BC₃²²⁺ as a zigzag: a lower bound from the local energy, built term by term

An electron moves around these fixed nuclei, with positions (x, y, z) in bohr:
  1: charge 5 at (0.699, 0.24, 0)
  2: charge 6 at (0.324, −0.1, 0)
  3: charge 6 at (−0.176, 0.15, 0)
  4: charge 6 at (−0.551, −0.19, 0)
E is the ground-state energy. In atomic units, without the constant repulsion between the nuclei, H = −∇²/2 + V, where V is the sum over the nuclei of −(charge)/(distance from the nucleus). Write Δ for ∇².
A variational calculation with many Gaussians gives E ≈ −48.64 (computed). The task is to prove a lower bound without a basis set.

Terms that are alike share a coefficient, and are written as sums:
  Σ_A is over nucleus 1
  Σ_B is over nucleus 2
  Σ_C is over nucleus 3
  Σ_D is over nucleus 4
  Σ_K is over the pair (1, 2), 0.51 apart
  Σ_L is over the pair (3, 4), 0.51 apart
Inside a sum, a is the electron's distance from the first nucleus and b from the second. So |∇a| = 1 and Δa = 2/a, and c = ∇a·∇b is the cosine of the angle between the directions to the two nuclei. Also r² = x² + y² + z².

The local energy of φ = exp(−S) is
  W = Hφ/φ = V + ΔS/2 − |∇S|²/2.
For any state ψ, integration by parts gives ⟨ψ|H − W|ψ⟩ = ∫|∇ψ − ψ∇φ/φ|²/2 ≥ 0, so E ≥ inf W (Barta's inequality). Here S must be finite inside the region. It may have cusps, but no kink across a surface, which would add a delta function to W. W is concave in the coefficients of S, so optimizing them is a convex problem with one constraint for each configuration, and only a few constraints are active. Adding a multiple of f to S changes W at the rate Δf/2 − ∇S·∇f. It can raise the best bound by at most its coefficient times the sum of these rates, weighted by the active constraints' Lagrange multipliers. Limits are for ε → 0⁺. Where W diverges, the constraint is that its leading coefficient is not negative, and the rates are those of that coefficient. The rates use the printed coefficients. Multipliers and optimized values are only computed. The multipliers add up to 1, apart from those where W diverges, and negligible ones are left out. “Proved” means that W ≥ the bound was verified for all configurations by interval arithmetic on boxes, with 1/r as a coordinate far away, and with each pole bounded through its coefficient. Proved bounds are rounded down, and the gaps and their percentages come from the bounds and E as printed.

Start with S = α Σ_A(a) + β Σ_B(a) + γ Σ_C(a) + δ Σ_D(a), a product of orbitals on all the nuclei. W's poles at the nuclei must not be negative, so α ≥ 5, β ≥ 6, γ ≥ 6 and δ ≥ 6. But far away all the ∇a are parallel, so |∇S|² tends to at least 529, and the best bound is only −529/2. S needs each cusp only near its own nucleus.

Each new term comes from a scan of simple ones, with additive constants sized from the variational calculation. Every candidate in turn is added, with all the coefficients roughly optimized, and one is picked by how close its bound comes to the computed E, with a penalty for a long formula. The other candidates shown are sampled afterwards, favouring those that gain, but leaving out any that beat it or nearly tie. Pairs of the candidates shown are tried too, though some may be skipped. A pair is kept only if it looks clearly better than those tried that include the term picked and have no tiny coefficient. The search also tries dropping a term that it added earlier. These tries are reported only when they are adopted.

Round 1. About 410 candidates are tried for a term ηf, including these:
  f = ln(Σ_A(exp(−5a)) + Σ_B(exp(−5a)) + Σ_C(exp(−5a)) + 0.5 Σ_D(exp(−5a))).
  f = Σ_D(ln(0.2 + a)), Δf = Σ_D(2/(a(0.2 + a)) − 1/(0.2 + a)²).
  f = (x³ − 3xy²)/(0.05 + r²)², Δf = −36x³/(0.05 + r²)³ + 108xy²/(0.05 + r²)³ + 24r²x³/(0.05 + r²)⁴ − 72r²xy²/(0.05 + r²)⁴.
  f = Σ_K(a/(a + b)), Δf = Σ_K(2/(a(a + b)) − 2(2 + c)/(a + b)² − 2a/(b(a + b)²) + 4a(1 + c)/(a + b)³).
  f = ln(0.7 Σ_A(exp(−12a)) + Σ_B(exp(−12a)) + Σ_C(exp(−12a)) + Σ_D(exp(−12a))).
  f = x/√(0.05 + r²), Δf = 3r²x/((0.05 + r²)²√(0.05 + r²)) − 5x/((0.05 + r²)√(0.05 + r²)).
With all the coefficients optimized again:
  f | best η | bound
  ln(Σ_A(exp(−5a)) + Σ_B(exp(−5a)) + Σ_C(exp(−5a)) + 0.5 Σ_D(exp(−5a))) | −1.3 | −50.5
  Σ_D(ln(0.2 + a)) | 0.11 | −253.3
  (x³ − 3xy²)/(0.05 + r²)² | no gain (meaning under about 1% of what is left to gain)
  Σ_K(a/(a + b)) | no gain
  ln(0.7 Σ_A(exp(−12a)) + Σ_B(exp(−12a)) + Σ_C(exp(−12a)) + Σ_D(exp(−12a))) | −0.43 | −62.1
  x/√(0.05 + r²) | no gain
Keep ln(Σ_A(exp(−5a)) + Σ_B(exp(−5a)) + Σ_C(exp(−5a)) + 0.5 Σ_D(exp(−5a))), so that S = α Σ_A(a) + β Σ_B(a) + γ Σ_C(a) + δ Σ_D(a) + η ln(Σ_A(exp(−5a)) + Σ_B(exp(−5a)) + Σ_C(exp(−5a)) + 0.5 Σ_D(exp(−5a))).
With η = −1.34, δ = 0.7, γ = 0.16, β = 0.3 and α = 0.54, E ≥ −50.62 is proved, which leaves a gap of 2.0 to the computed E.
At the optimum, the active constraints are:
  (1) (0.21, 0.1, 0), 0.23 from nucleus 2: multiplier 0.29
  (2) (−0.13, −0.08, 0.11), 0.26 from nucleus 3: multiplier 0.26
  (3) (−0.268, 0.245, 0), 0.13 from nucleus 3: multiplier 0.24
  (4) (0.42, −0.14, 0), 0.10 from nucleus 2: multiplier 0.21

Round 2. About 400 candidates are tried for a term ζf, including these:
  f = y/√(0.2 + r²), Δf = 3r²y/((0.2 + r²)²√(0.2 + r²)) − 5y/((0.2 + r²)√(0.2 + r²)).
  f = ln(5 Σ_A(exp(−6a)) + Σ_B(exp(−6a)) + Σ_C(exp(−6a)) + Σ_D(exp(−6a))).
  f = (x³ − 3xy²)/(0.2 + r²)³, Δf = −54x³/(0.2 + r²)⁴ + 162xy²/(0.2 + r²)⁴ + 48r²x³/(0.2 + r²)⁵ − 144r²xy²/(0.2 + r²)⁵.
  f = Σ_C(√(0.05 + a²)), Δf = Σ_C(3/√(0.05 + a²) − a²/((0.05 + a²)√(0.05 + a²))).
  f = Σ_B(ln(0.05 + a)), Δf = Σ_B(2/(a(0.05 + a)) − 1/(0.05 + a)²).
  f = ln(0.5 Σ_A(exp(−6a)) + Σ_B(exp(−6a)) + Σ_C(exp(−6a)) + Σ_D(exp(−6a))).
With all the coefficients optimized again:
  f | rates at (1), (2), (3), (4) | weighted sum | best ζ | bound
  y/√(0.2 + r²) | −8.1, 8.8, −8.7, 5.0 | −1.1 | no gain
  ln(5 Σ_A(exp(−6a)) + Σ_B(exp(−6a)) + Σ_C(exp(−6a)) + Σ_D(exp(−6a))) | 2.3, 9.4, 3.0, −6.0 | 2.6 | 0.25 | −50.11
  (x³ − 3xy²)/(0.2 + r²)³ | 15, −19, −59, −19 | −19 | no gain
  Σ_C(√(0.05 + a²)) | 3.6, 0.21, 1.6, −4.8 | 0.47 | 0.23 | −50.46
  Σ_B(ln(0.05 + a)) | −2.5, 0.96, −8.3, −1.4 | −2.8 | −0.010 | −50.53
  ln(0.5 Σ_A(exp(−6a)) + Σ_B(exp(−6a)) + Σ_C(exp(−6a)) + Σ_D(exp(−6a))) | 1.58, 8.46, 2.19, −14.1 | 0.22 | no gain
Keep ln(5 Σ_A(exp(−6a)) + Σ_B(exp(−6a)) + Σ_C(exp(−6a)) + Σ_D(exp(−6a))), so that S = α Σ_A(a) + β Σ_B(a) + γ Σ_C(a) + δ Σ_D(a) + η ln(Σ_A(exp(−5a)) + Σ_B(exp(−5a)) + Σ_C(exp(−5a)) + 0.5 Σ_D(exp(−5a))) + ζ ln(5 Σ_A(exp(−6a)) + Σ_B(exp(−6a)) + Σ_C(exp(−6a)) + Σ_D(exp(−6a))).
With ζ = 0.25, η = −1.64, δ = 0.9, γ = 0.08, β = 0.05 and α = 0.8, E ≥ −50.16 is proved, which leaves a gap of 1.5.
At the optimum, the active constraints are:
  (1) (0.26, 0.15, 0), 0.26 from nucleus 2: multiplier 0.4
  (2) (−0.11, −0.06, 0.11), 0.25 from nucleus 3: multiplier 0.28
  (3) (−0.69, −0.16, 0), 0.14 from nucleus 4: multiplier 0.12
  (4) (−0.23, 0.24, 0), 0.10 from nucleus 3: multiplier 0.1
  (5) (0.36, −0.15, 0), 0.062 from nucleus 2: multiplier 0.1

Round 3. About 400 candidates are tried for a term κf, including these:
  f = Σ_L(ab/(a + b)), Δf = Σ_L(2a/(b(a + b)) + 2b/(a(a + b)) + 2c/(a + b) − 2a(2 + c)/(a + b)² − 2b(2 + c)/(a + b)² + 4ab(1 + c)/(a + b)³).
  f = Σ_D(1/(0.02 + a²)), Δf = Σ_D(8a²/(0.02 + a²)³ − 6/(0.02 + a²)²).
  f = z²/√(0.2 + r²), Δf = −7z²/((0.2 + r²)√(0.2 + r²)) + 3r²z²/((0.2 + r²)²√(0.2 + r²)) + 2/√(0.2 + r²).
  f = Σ_K(ln(0.2 + (a − b)²)), Δf = Σ_K(4(a − b)/(a(0.2 + (a − b)²)) − 4(a − b)/(b(0.2 + (a − b)²)) + 4(1 − c)/(0.2 + (a − b)²) + 8(a − b)²(c − 1)/(0.2 + (a − b)²)²).
  f = z²/√(0.05 + r²), Δf = −7z²/((0.05 + r²)√(0.05 + r²)) + 3r²z²/((0.05 + r²)²√(0.05 + r²)) + 2/√(0.05 + r²).
  f = Σ_B(a²/(0.5 + a)), Δf = Σ_B(6/(0.5 + a) − 6a/(0.5 + a)² + 2a²/(0.5 + a)³).
With all the coefficients optimized again:
  f | rates at (1), (2), (3), (4), (5) | weighted sum | best κ | bound
  Σ_L(ab/(a + b)) | 0.89, −0.53, −1.5, 0.56, −2.2 | −0.14 | no gain
  Σ_D(1/(0.02 + a²)) | 5.6, 8.2, 810, 41, 11 | 110 | 0.00073 | −50.06
  z²/√(0.2 + r²) | 1.9, 0.47, 1.2, 1.8, 1.7 | 1.4 | 0.046 | −50.07
  Σ_K(ln(0.2 + (a − b)²)) | 10.4, −5.03, 0.212, 5.13, −20.0 | 1.3 | 0.19 | −49.93
  z²/√(0.05 + r²) | 2.7, −0.032, 1.3, 2.5, 2.2 | 1.7 | 0.021 | −50.09
  Σ_B(a²/(0.5 + a)) | 0.59, 1.7, −6.3, −3.8, 3.3 | −0.094 | no gain
Keep Σ_K(ln(0.2 + (a − b)²)), so that S = α Σ_A(a) + β Σ_B(a) + γ Σ_C(a) + δ Σ_D(a) + η ln(Σ_A(exp(−5a)) + Σ_B(exp(−5a)) + Σ_C(exp(−5a)) + 0.5 Σ_D(exp(−5a))) + ζ ln(5 Σ_A(exp(−6a)) + Σ_B(exp(−6a)) + Σ_C(exp(−6a)) + Σ_D(exp(−6a))) + κ Σ_K(ln(0.2 + (a − b)²)).
With κ = 0.2, ζ = 0.3, η = −1.68, δ = 0.8, γ = 0.16, β = 0.58 and α = 0.18, E ≥ −49.98 is proved, which leaves a gap of 1.3.

So far, S = 0.18 Σ_A(a) + 0.58 Σ_B(a) + 0.16 Σ_C(a) + 0.8 Σ_D(a) − 1.68 ln(Σ_A(exp(−5a)) + Σ_B(exp(−5a)) + Σ_C(exp(−5a)) + 0.5 Σ_D(exp(−5a))) + 0.3 ln(5 Σ_A(exp(−6a)) + Σ_B(exp(−6a)) + Σ_C(exp(−6a)) + Σ_D(exp(−6a))) + 0.2 Σ_K(ln(0.2 + (a − b)²))
gives E ≥ −49.98. The gap is 2.8% of the binding energy, −E.

The search went further. Those steps are left out, as each gained little or was not proved, but they did lead to a better bound. The best one proved is E ≥ −49.83, which leaves a gap of 1.2, and comes from
  S = 0.05 Σ_A(a) + 0.66 Σ_B(a) − 0.2 Σ_C(a) + 0.82 Σ_D(a) − 1.58 ln(Σ_A(exp(−5a)) + Σ_B(exp(−5a)) + Σ_C(exp(−5a)) + 0.5 Σ_D(exp(−5a))) + 0.26 ln(5 Σ_A(exp(−6a)) + Σ_B(exp(−6a)) + Σ_C(exp(−6a)) + Σ_D(exp(−6a))) + 0.24 Σ_K(ln(0.2 + (a − b)²)) − 0.1 ln(Σ_A(exp(−6a)) + Σ_B(exp(−6a)) + 30 Σ_C(exp(−6a)) + Σ_D(exp(−6a))).